A quantum dot of 24 unit cubes in three layers

Layer 1:
· · A · ·
B C D E ·
F G H I ·
· J K L ·
· · · · ·

Layer 2:
· · · · ·
· M N · ·
· O P Q R
S T U · ·
V · · · ·

Layer 3:
· · · · ·
· · · · ·
· · W X ·
· · · · ·
· · · · ·

Layers are stacked along z, with x to the right and y up the page. Bound the lowest eigenvalue λ of the continuum −∇² in the union of A to X, with ψ = 0 on its surface. Which shared faces matter most to the lower bound?

Bounds are rounded outwards (lower ones down, upper ones up). Gaps and losses come from the printed bounds.

Enlarging the dot lowers λ, so the enclosing 5×5×3 box gives λ ≥ π²(1/25 + 1/25 + 1/9) ≥ 1.886. The ball of the same volume 24, with a radius just under 1.7895, lies lower too (Faber–Krahn), so λ ≥ π²/1.7895² ≥ 3.082. Along a wall-to-wall chord of length ℓ, the kinetic energy is at least π²/ℓ² per unit probability. Summed over the axis-parallel chords through a point, 1/ℓ² is 1/16 + 1/16 + 1/9 = 17/72 in H; 1/16 + 1/9 + 1/9 = 41/144 in I and P; 1/16 + 1/16 + 1/4 = 3/8 in D; 1/16 + 1/9 + 1/4 = 61/144 in C, G, K and O; 1/9 + 1/9 + 1/4 = 17/36 in J, T and U; 1/9 + 1/4 + 1/4 = 11/18 in M and N; and no less in A, B, E, F, L, Q, R, S, V, W and X. So λ ≥ 17π²/72 ≥ 2.330.

A plane section, which costs at least its own lowest level (certified separately), can replace two of the chords. Each cube then pays for its section and for the chord normal to it.

normal | sections and their lower bounds | a cheapest cube | λ ≥
x | ADHKNPUW 3.21; CGJMOT 3.56; EILQX 8.00; BF, SV 12.33; R 19.73 | D: 3.21 + π²/16 | 3.82
y | FGHIOPQRWX 2.55; BCDEMN 4.48; JKLSTU 4.49; A, V 19.73 | H: 2.55 + π²/16 | 3.16
z | ABCDEFGHIJKL 1.86; MNOPQRSTUV 3.19; WX 12.33 | H: 1.86 + π²/9 | 2.95

The inscribed 2×3×2 box CDGHJKMNOPTU gives λ ≤ 11π²/18 ≤ 6.032. A better trial state mixes the normalized ground states of four boxes, each extended by zero: u₁ on CDGHJKMNOPTU (2×3×2, level 6.032), u₂ on CDEGHIJKL (3×3×1, level 12.07), u₃ on BCDEFGHI (4×2×1, level 12.96) and u₄ on HIPQWX (2×1×3, level 13.44). Where they overlap, (∫uᵢuⱼ, ∫∇uᵢ·∇uⱼ) is (0.486, 2.27) for u₁u₂; (0.412, 1.73) for u₁u₃; (0.184, −0.0506) for u₁u₄; (0.722, 8.37) for u₂u₃; (0.207, 0.684) for u₂u₄; (0.129, 0.540) for u₃u₄. These are rounded to the safe side, and ψ = 10u₁ + u₂ + u₃ + 2u₄ has ∫ψ² ≥ 134.108 and ∫|∇ψ|² ≤ 781.602, so λ ≤ 5.829.

Hersch's method gives each shared face its own number p, and adds p∫ψ² over that face to the energy on one side and −p∫ψ² on the other, which changes nothing in total. Each cube then separates into intervals with these Robin coefficients at their ends (∞ at walls), and λ is at least the lowest cube's level. The table gives each interval's two coefficients and its ground state, with rounded constants and coordinates measured within the cube, and adds up the exact levels, each rounded down.

cube | x ends: ground state | y | z | level ≥
A | (∞, ∞): sin(πx) | (−3.8, ∞): sinh(3.80(1−y)) | (∞, ∞): sin(πz) | 9.86 − 14.42 + 9.86 = 5.30
B | (∞, −2.4): sinh(2.36x) | (−0.8, ∞): sin(0.759(1−y)) | (∞, ∞): sin(πz) | −5.56 + 0.57 + 9.86 = 4.87
C | (2.4, −0.4): sin(0.783x + 0.32) | (−0.5, ∞): sin(1.17(1−y)) | (∞, 0.3): sin(1.74z) | 0.61 + 1.35 + 3.03 = 4.99
D | (0.4, 2): sin(1.30(1−x) + 0.57) | (−0.7, 3.8): sin(0.463(1−y) + 0.12) | (∞, 0.3): sin(1.74z) | 1.67 + 0.21 + 3.03 = 4.91
E | (−2, ∞): sinh(1.92(1−x)) | (−1.3, ∞): sinh(0.978(1−y)) | (∞, ∞): sin(πz) | −3.67 − 0.96 + 9.86 = 5.23
F | (∞, −2.9): sinh(2.88x) | (∞, 0.8): sin(1.96y) | (∞, ∞): sin(πz) | −8.31 + 3.83 + 9.86 = 5.38
G | (2.9, −0.2): sin(1.04x + 0.34) | (0.8, 0.5): cos(1.08y − 0.64) | (∞, 0.1): sin(1.63z) | 1.07 + 1.15 + 2.66 = 4.88
H | (0.2, 1.3): cos(1.07x − 0.19) | (0.7, 0.7): cos(1.12y − 0.56) | (∞, 0): sin(πz/2) | 1.14 + 1.25 + 2.46 = 4.85
I | (−1.3, ∞): sinh(0.978(1−x)) | (1.5, 1.3): cos(1.50y − 0.79) | (∞, 0.7): sin(1.92z) | −0.96 + 2.24 + 3.68 = 4.96
J | (∞, −0.1): sin(1.50x) | (∞, −0.8): sin(0.759y) | (∞, −0.2): sin(1.43z) | 2.26 + 0.57 + 2.05 = 4.88
K | (0.1, 1.9): sin(1.12(1−x) + 0.53) | (∞, −0.7): sin(0.921y) | (∞, 0.2): sin(1.69z) | 1.26 + 0.84 + 2.85 = 4.95
L | (−1.9, ∞): sinh(1.80(1−x)) | (∞, −1.5): sinh(1.29y) | (∞, ∞): sin(πz) | −3.24 − 1.66 + 9.86 = 4.96
M | (∞, −0.3): sin(1.35x) | (−0.5, ∞): sin(1.17(1−y)) | (−0.3, ∞): sin(1.35(1−z)) | 1.82 + 1.35 + 1.82 = 4.99
N | (0.3, ∞): sin(1.74(1−x)) | (−1, ∞): (1−y) | (−0.3, ∞): sin(1.35(1−z)) | 3.03 + 1.82 = 4.85
O | (∞, −0.3): sin(1.35x) | (0.5, 0.5): cos(0.960y − 0.48) | (−0.1, ∞): sin(1.50(1−z)) | 1.82 + 0.92 + 2.26 = 5.00
P | (0.3, 2.2): sin(1.28(1−x) + 0.53) | (1.1, 1): cos(1.33y − 0.69) | (0, 3.2): cos(1.21z) | 1.62 + 1.77 + 1.46 = 4.85
Q | (−2.2, 3.8): sinh(2.19(1−x) + 0.65) | (∞, ∞): sin(πy) | (−0.7, 1.4): sinh(0.477(1−z) + 0.36) | −4.78 + 9.86 − 0.23 = 4.85
R | (−3.8, ∞): sinh(3.80(1−x)) | (∞, ∞): sin(πy) | (∞, ∞): sin(πz) | −14.42 + 9.86 + 9.86 = 5.30
S | (∞, −3.4): sinh(3.39x) | (3.8, ∞): sin(2.55(1−y)) | (∞, ∞): sin(πz) | −11.51 + 6.50 + 9.86 = 4.85
T | (3.4, −0.4): sin(0.893x + 0.26) | (∞, −0.5): sin(1.17y) | (0.2, ∞): sin(1.69(1−z)) | 0.79 + 1.35 + 2.85 = 4.99
U | (0.4, ∞): sin(1.79(1−x)) | (∞, −1.1): sinh(0.553y) | (−0.2, ∞): sin(1.43(1−z)) | 3.20 − 0.31 + 2.05 = 4.94
V | (∞, ∞): sin(πx) | (∞, −3.8): sinh(3.80y) | (∞, ∞): sin(πz) | 9.86 − 14.42 + 9.86 = 5.30
W | (∞, 2): sin(2.29x) | (∞, ∞): sin(πy) | (−3.2, ∞): sinh(3.19(1−z)) | 5.23 + 9.86 − 10.18 = 4.91
X | (−2, ∞): sinh(1.92(1−x)) | (∞, ∞): sin(πy) | (−1.4, ∞): sinh(1.14(1−z)) | −3.67 + 9.86 − 1.31 = 4.88

Hence λ ≥ 4.85, set by H, N, P, Q and S, which beats the planes' 3.82. Subdividing tightens this. Each row below uses the optimal p on its grid for the lower bound, and Rayleigh–Ritz with piecewise triquadratic functions for the upper one. Graded parts grow as 1:3:5 from both ends.

parts per side | numbers p | functions | lower | upper | gap/upper | time
1 | 37 | 79 | 4.92 | 5.39 | 8.7% | 9 ms
2 equal | 436 | 1031 | 5.03 | 5.31 | 5.3% | 50 ms
4 equal | 4048 | 10159 | 5.14 | 5.28 | 2.7% | 0.9 s
4 graded | 4048 | 10159 | 5.178 | 5.266 | 1.7% | 0.9 s
6 graded | 14292 | 36599 | 5.215 | 5.261 | 0.87% | 13 s

The undivided cubes give 4.924 with optimal p. Here one face at a time is held at p = 0, a plain Neumann cut, and the others are re-optimized.

face | size of its best p | λ ≥ | loss
P–W | 3.20 | 4.579 | 0.345
P–Q | 2.15 | 4.635 | 0.289
P–U | 1.15 | 4.746 | 0.178
F–G | 2.98 | 4.749 | 0.175
N–P | 1.05 | 4.763 | 0.161
H–I | 1.35 | 4.786 | 0.138
A–D | 3.85 | 4.837 | 0.087
D–E | 2.08 | 4.842 | 0.082
H–K | 0.70 | 4.860 | 0.064
D–H | 0.65 | 4.865 | 0.059
K–L | 1.95 | 4.869 | 0.055
S–T | 3.40 | 4.869 | 0.055
B–C | 2.39 | 4.876 | 0.048
G–J | 0.76 | 4.877 | 0.047

No other face costs more than the last row. The largest p, 3.85 at A–D (tied with two others), isn't the most needed: its two cubes hold 5.9% of the best trial state, and those of P–W hold 19%.